Ising model on the A15 lattice, with J₁, J₂, J₃, J₄ and J₆

The infinite A15 lattice has sites (0,0,0), (2,2,2) of type A and (0,2,−1), (2,−1,0), (2,1,0), (0,2,1), (−1,0,2), (1,0,2) of type B, repeated with periods (4,0,0), (0,4,0) and (0,0,4), with metric R² = x² + y² + z². Each site has a spin σ = ±1, and H = Σ J σᵢσⱼ, counting each pair once, with couplings labelled by symmetry class.

class | R² | example | pairs per site
1 | 4 | (2,−1,0) to (2,1,0), B–B | 3/4
2 | 5 | (0,0,0) to (2,1,0), A–B | 3
3 | 6 | (2,1,0) to (0,2,1), B–B | 3
4 | 12 | (0,0,0) to (2,2,2), A–A | 1
6 | 14 | (−2,1,0) to (1,0,2), B–B | 6

Bound the ground-state energy per site, E₀, for (J₁, J₂, J₃, J₄, J₆) = (12, −5, −7, −4, 11), (6, 5, 4, −2, 1), (6, 4, −1, 2, 1) and (10, 1, 2, 7, 5).

With spatial averages C = ⟨σᵢσⱼ⟩, the energy per site is E = (3/4)J₁C₁ + 3J₂C₂ + 3J₃C₃ + J₄C₄ + 6J₆C₆. An inequality that holds in every state of a small cluster can be averaged over all the cluster's symmetry images. That makes it a linear constraint on these moments in any configuration, periodic or not. Below, a, b, c, … are the values on a cluster's sites, in order, and brackets give the classes of their pairs. Each step adds a constraint that the last optimum violates, and minimizes E again. The steps were picked from a wider search, with the final certificate known.

For (12, −5, −7, −4, 11), E = 9C₁ − 15C₂ − 21C₃ − 4C₄ + 66C₆. Term by term, E ≥ −115 at the moments (C₁, C₂, C₃, C₄, C₆) = (−1, 1, 1, 1, −1).
On the equilateral triangle a (0,2,−1), b (−2,−1,0), c (1,0,2) [all pairs in class 6], ⟨(a+b+c)²⟩ = 3 + 6C₆ ≥ 1, as the sum is odd, so L₁ = 1 + 3C₆ ≥ 0. It was −2 at the last optimum; now linear programming gives E ≥ −71 at (−1, 1, 1, 1, −1/3).
On the triangle a (2,−1,0), b (2,1,0), c (1,0,2) [ab in class 1; ac, bc in 3], (a+b−c)² ≥ 1 gives L₂ = 1 + C₁ − 2C₃ ≥ 0. It was −2; now E ≥ −53 at (1, 1, 1, 1, −1/3).
On (−2,1,0), (0,2,1), (1,0,2) [ab, bc in 3; ac in 6], (a−b+c)² ≥ 1 gives L₃ = 1 − 2C₃ + C₆ ≥ 0. It was −4/3; now E ≥ −51 at (−1/3, 1, 1/3, 1, −1/3).
On (2,−1,0), (0,0,0), (2,1,0) [ac in 1; ab, bc in 2], (a−b+c)² ≥ 1 gives L₄ = 1 + C₁ − 2C₂ ≥ 0. It was −4/3; now E ≥ −41 at (−1/3, 1/3, 1/3, 1, −1/3).
On a (−1,0,−2), b (2,−1,0), c (0,0,0), d (2,1,0), e (0,2,1) [bd in 1; ac, bc, cd, ce in 2; de in 3; ab, ad, ae, be in 6], ⟨(a+b−c+d+e)²⟩ = 5 + 2C₁ − 8C₂ + 2C₃ + 8C₆ ≥ 1, so L₅ = 2 + C₁ − 4C₂ + C₃ + 4C₆ ≥ 0. It was −2/3; now E ≥ −77/2 at (−1/3, 1/6, 1/3, 1, −1/3).
On a (−1,0,−2), b (1,0,−2), c (0,2,−1), d (−2,−1,0), e (2,−1,0), f (0,0,0), g (−2,1,0), k (2,1,0), l (0,−2,1), m (0,2,1), o (−1,0,2), p (1,0,2), add these lines, whose means follow the arrows:
  5(ab + dg + ek + op) + 4cm → 24C₁
  −5(af + bf + df + ef + fg + fk + fo + fp) → −40C₂
  ad + ag + be + bk + do + ep + go + kp − 4(ac + bc + cg + ck + dl + el + gm + km + lo + lp + mo + mp) → −40C₃
  9(ak + bg + dp + eo) + 5(ae + bd + gp + ko) + 4(al + am + bl + bm + cd + ce + co + cp + dm + em + gl + kl) → 104C₆
  ao + bp + de + gk − 4lm → 0, in a further class 7, with R² = 16
  ap + bo + dk + eg − 4cl → 0, in a further class 8, with R² = 20
Over 2¹² states the least sum is −56, so L₆ = 7 + 3C₁ − 5C₂ − 5C₃ + 13C₆ ≥ 0. It was −5/6; now E ≥ −36 at (−1/3, 0, 1/3, 1, −1/3).
The certificate is E + 36 = 8L₁ + 3L₃ + 3L₆ + 4(1 − C₄), in which no term is negative. From above, a search of periodic cells suggests σ = −1 only at (1,0,−2), (0,2,−1), (2,1,0), (2,3,0), (0,2,1), (3,0,2), with periods (4,0,0), (0,4,4), (0,4,−4) (16-site cell). Per cell 8 of 12, 24 of 48, 16 of 48, 0 of 16 and 64 of 96 pairs are antiparallel, which matches the optimum, so E₀ = −36.
Relative to the ordering energy (a uniformly random configuration’s energy minus this one’s), 36, the gap went 219%, 97%, 47%, 42%, 14%, 6.9%, 0, and dropping one constraint reopens it to 44% (L₁), 11% (L₃) or 6.9% (L₆). The simpler choice of σ = +1 only at (0,2,1), (1,0,2), (0,2,3), with periods (4,0,0), (0,4,0), (0,0,4) (8-site cell) has moments (1/3, 0, −1/3, 1, −1/3), so the certificate's nonzero terms are L₃ = 4/3 and L₆ = 16/3, and it lies 3·(4/3) + 3·(16/3) = 20 above the lower bound.

For (6, 5, 4, −2, 1), E = (9/2)C₁ + 15C₂ + 12C₃ − 2C₄ + 6C₆. With L₁ to L₆, E ≥ −71/2 at (−1, −1, −1, 1, −1/3).
On (0,0,0), (−2,1,0), (1,0,2) [ab, ac in 2; bc in 6], (a+b+c)² ≥ 1 gives L₇ = 1 + 2C₂ + C₆ ≥ 0. It was −4/3; now E ≥ −55/2 at (−1, −1, −1, 1, 1).
On (2,1,0), (0,2,1), (1,0,2) [all pairs in class 3], (a+b+c)² ≥ 1 gives L₈ = 1 + 3C₃ ≥ 0. It was −2; now E ≥ −39/2 at (−1, −1, −1/3, 1, 1).
On the sites of L₄, (a+b+c)² ≥ 1 gives L₉ = 1 + C₁ + 2C₂ ≥ 0. It was −2; now E ≥ −29/2 at (−1/3, −1/3, −1/3, 1, −1/3).
On a (2,−1,0), b (0,0,0), c (2,1,0), d (0,2,1), e (1,0,2) [ac in 1; ab, bc, bd, be in 2; ae, cd, ce, de in 3; ad in 6], ⟨(a+b+c+d+e)²⟩ = 5 + 2C₁ + 8C₂ + 8C₃ + 2C₆ ≥ 1, so L₁₀ = 2 + C₁ + 4C₂ + 4C₃ + C₆ ≥ 0. It was −4/3; now E ≥ −21/2 at (−11/13, −1/13, −5/39, 1, −1/3).
On a (2,−1,0), b (0,0,0), c (2,1,0), d (−1,0,2), e (1,0,2) [ac, de in 1; ab, bc, bd, be in 2; ae, ce in 3; ad, cd in 6], ⟨(a+b+c+d+e)²⟩ = 5 + 4C₁ + 8C₂ + 4C₃ + 4C₆ ≥ 1, so L₁₁ = 1 + C₁ + 2C₂ + C₃ + C₆ ≥ 0. It was −6/13; now E ≥ −59/6 at (1/9, −1/3, −1/9, 1, −1/3).
On the sites of L₅, ⟨(a+b+c+d+e)²⟩ = 5 + 2C₁ + 8C₂ + 2C₃ + 8C₆ ≥ 1, so L₁₂ = 2 + C₁ + 4C₂ + C₃ + 4C₆ ≥ 0. It was −2/3; now E ≥ −19/2 at (−1/3, 0, −1/3, 1, −1/3).
On a (−1,0,−2), b (1,0,−2), c (0,−2,−1), d (0,2,−1), e (−2,−1,0), f (2,−1,0), g (0,0,0), k (−2,1,0), l (2,1,0), m (0,−2,1), o (0,2,1), p (−1,0,2), r (1,0,2), add:
  3(ab + cm + do + ek + fl + pr) → 18C₁
  5(ag + bg + cg + dg + eg + fg + gk + gl + gm + go + gp + gr) → 60C₂
  2(ac + ad + ae + ak + bc + bd + bf + bl + ce + cf + dk + dl + em + ep + fm + fr + ko + kp + lo + lr + mp + mr + op + or) → 48C₃
  af + al + am + ao + be + bk + bm + bo + ck + cl + cp + cr + de + df + dp + dr + eo + er + fo + fp + km + kr + lm + lp → 24C₆
Over 2¹³ states the least sum is −26, so L₁₃ = 13 + 9C₁ + 30C₂ + 24C₃ + 12C₆ ≥ 0. It was −2; now E ≥ −17/2 at (−1, 0, −1/3, 1, 1/3).
The certificate is E + 17/2 = (1/2)L₁₃ + 2(1 − C₄). Take σ = −1 only where y + z ≡ 0 mod 2 (8-site cell). Per cell 0 of 6, 16 of 24, 16 of 24, 0 of 8 and 32 of 48 pairs are antiparallel, and the moments are (1, −1/3, −1/3, 1, −1/3), so E₀ = −17/2.
Relative to the ordering energy, 17/2, the gap went 318%, 224%, 129%, 71%, 24%, 16%, 12%, 0, and dropping one constraint reopens it to 12% (L₁₃).

For (6, 4, −1, 2, 1), E = (9/2)C₁ + 12C₂ − 3C₃ + 2C₄ + 6C₆. With L₁ to L₁₃, E ≥ −139/14 at (−1/7, −3/7, 3/7, −1, −1/7).
On (0,0,0), (2,1,0), (2,2,2) [ab, bc in 2; ac in 4], (a+b+c)² ≥ 1 gives L₁₄ = 1 + 2C₂ + C₄ ≥ 0. It was −6/7; now E ≥ −115/14 at (−1/7, −3/7, 3/7, −1/7, −1/7).
On a (0,2,−1), b (2,−1,0), c (0,0,0), d (2,1,0), e (2,3,0), f (0,2,1), g (−1,0,2), k (1,0,2), l (3,0,2), m (2,2,2), o (0,2,3), add:
  3(af + bd + de + fo + gk + kl) → 18C₁
  3(ac + bc + cg + em + lm + mo) + 2(cd + cf + ck + dm + fm + km) → 30C₂
  −(ad + bk + df + dk + dl + ef + fg + fk + ko) − 2(ae + bl + go) → −15C₃
  3cm → 3C₄
  2(ab + ag + bg + el + eo + lo) + ak + bf + dg + do + ek + fl → 18C₆
Over 2¹¹ states the least sum is −22, so L₁₅ = 22 + 18C₁ + 30C₂ − 15C₃ + 3C₄ + 18C₆ ≥ 0. It was −20/7; now E ≥ −1045/138 at (−7/69, −31/69, 7/23, −7/69, −7/69).
On a (2,−1,0), b (0,0,0), c (2,1,0), d (1,0,2), e (3,0,2) [ac, de in 1; ab, bc, bd in 2; ad, ae, cd, ce in 3; be in a further class 5, with R² = 13], ⟨(a+b+c−d−e)²⟩ = 5 + 4C₁ + 2C₂ − 8C₃ − 2C₅ ≥ 1, so 2 + 2C₁ + C₂ − 4C₃ − C₅ ≥ 0. On a (2,−1,0), b (0,0,0), c (2,1,0), d (2,3,0), e (2,2,2) [ac, cd in 1; ab, bc, ce, de in 2; be in 4; ae, bd in 5; ad in a further class 7″, with R² = 16], ⟨(a+b+c+d+e)²⟩ = 5 + 4C₁ + 8C₂ + 2C₄ + 4C₅ + 2C₇″ ≥ 1, so 2 + 2C₁ + 4C₂ + C₄ + 2C₅ + C₇″ ≥ 0. On a (2,−1,0), b (0,0,0), c (2,1,0), d (−1,0,2), e (3,0,2) [ac in 1; ab, bc, bd in 2; ae, ce in 3; be in 5; ad, cd in 6; de in 7″], ⟨(a+b+c+d−e)²⟩ = 5 + 2C₁ + 6C₂ − 4C₃ + 4C₆ − 2C₅ − 2C₇″ ≥ 1, so 2 + C₁ + 3C₂ − 2C₃ + 2C₆ − C₅ − C₇″ ≥ 0. Adding these three cancels C₅ and C₇″ and leaves L₁₆ = 6 + 5C₁ + 8C₂ − 6C₃ + C₄ + 2C₆ ≥ 0. It was −16/69; now E ≥ −2117/282 at (−7/141, −1/3, 53/141, −1/3, −35/141).
On a (1,0,−2), b (0,2,−1), c (−2,−1,0), d (0,0,0), e (−2,1,0), f (0,2,1), g (1,0,2), add:
  bf + ce → 2C₁
  ad + bd + cd + de + df + dg → 6C₂
  ac + ae + af + bc + bg + cf + cg + eg → 8C₆
Over 2⁷ states the least sum is −4, so L₁₇ = 2 + C₁ + 3C₂ + 4C₆ ≥ 0. It was −2/47; now E ≥ −15/2 at (−1/9, −1/3, 1/3, −1/3, −2/9).
The certificate is E + 15/2 = (3/4)L₁₂ + (4/3)L₁₄ + (1/12)L₁₅ + (5/12)L₁₆ + (1/6)L₁₇. Take σ = −1 only at (3,0,−2), (1,4,−2), (3,4,−2), (0,−2,−1), (0,2,−1), (0,0,0), (2,3,0), (2,5,0), (2,−2,2), (2,2,2), (3,4,2), (0,0,4), (2,3,4), (2,5,4), (0,−2,5), (0,2,5), with periods (4,0,0), (0,8,0), (0,0,8) (32-site cell). Per cell 12 of 24, 72 of 96, 32 of 96, 16 of 32 and 96 of 192 pairs are antiparallel, and the moments are (0, −1/2, 1/3, 0, 0), so −15/2 ≤ E₀ ≤ −7. The gap, (3/4)·(1/3) + (1/12)·2 + (1/6)·(1/2) = 1/2, comes from L₁₂ = 1/3, L₁₅ = 2 and L₁₇ = 1/2. The search did not close it.
Relative to the ordering energy, 7, the gap went 42%, 17%, 8.2%, 7.2%, 7.1%, and dropping one constraint widens it to 9.2% (L₁₂), 23% (L₁₄), 8.7% (L₁₅), 8.2% (L₁₆) or 7.2% (L₁₇). The simpler choice of σ = −1 only at (1,0,−2), (0,2,−1), (2,1,0), (2,3,0), (0,2,1), (2,−2,2), (3,0,2), (2,2,2), with periods (4,0,0), (0,4,4), (0,4,−4) (16-site cell) has moments (−1/3, 0, 1/3, −1, −1/3), so the certificate's nonzero terms are L₁₂ = 2/3, L₁₅ = 2, L₁₆ = 2/3 and L₁₇ = 1/3, and it lies (3/4)·(2/3) + (1/12)·2 + (5/12)·(2/3) + (1/6)·(1/3) = 1 above the lower bound.

For (10, 1, 2, 7, 5), E = (15/2)C₁ + 3C₂ + 6C₃ + 7C₄ + 30C₆. With L₁ to L₁₇, E ≥ −22 at (−2/3, 0, 0, −1, −1/3).
On (2,−1,0), (2,1,0), (−1,0,2) [ab in 1; ac, bc in 6], (a+b+c)² ≥ 1 gives L₁₈ = 1 + C₁ + 2C₆ ≥ 0. It was −1/3; now E ≥ −295/14 at (−1/3, 1/63, −17/63, −1, −1/3).
On a (0,2,−1), b (2,−1,0), c (2,1,0), d (0,2,1), e (−1,0,2) [ad, bc in 1; ac, cd, de in 3; ab, ae, bd, be, ce in 6], ⟨(a+b+c+d+e)²⟩ = 5 + 4C₁ + 6C₃ + 10C₆ ≥ 1, so L₁₉ = 2 + 2C₁ + 3C₃ + 5C₆ ≥ 0. It was −8/7; now E ≥ −113/6 at (−1/3, 0, 1/9, −1, −1/3).
On a cluster of 10 sites, optimized weights (not listed), checked on all 2¹⁰ states, give L₂₀ = 8 + 8C₁ + 10C₃ + 21C₆ ≥ 0. It was −5/9; now E ≥ −37/2 at (−1/3, 0, 1/6, −1, −1/3).
The certificate is E + 37/2 = 4L₁ + (3/2)L₁₄ + (27/10)L₁₈ + (3/5)L₂₀ + (11/2)(1 + C₄). Take σ = −1 only at (3,0,−6), (0,2,−5), (0,2,−1), (0,0,0), (2,1,0), (2,3,0), (0,4,0), (2,7,0), (0,−2,1), (0,2,1), (1,0,2), (0,0,4), (2,1,4), (1,0,6), (3,0,6), (0,0,8), with periods (4,0,0), (0,4,4), (0,8,−8) (32-site cell). Per cell 16 of 24, 48 of 96, 40 of 96, 32 of 32 and 128 of 192 pairs are antiparallel, which matches the optimum, so E₀ = −37/2.
Relative to the ordering energy, 37/2, the gap went 19%, 14%, 1.8%, 0, and dropping one constraint reopens it to 19% (L₁), 1.8% (L₁₄), 1.7% (L₁₈) or 1.8% (L₂₀). For general couplings the multipliers are (4J₆ − J₁ − J₃)/2 on L₁, 3J₂/2 on L₁₄, (15J₁ − 48J₃)/20 on L₁₈, 3J₃/10 on L₂₀ and (2J₄ − 3J₂)/2 on (1 + C₄). Varying J₆ alone, the proof holds for J₆ ≥ 3. Below 3 the structure is beaten by σ = −1 only where x + y + z ≡ 1, 2 mod 4 (8-site cell), with moments (−1, 0, 0, −1, 0).

The searches whose results were kept took 2 s.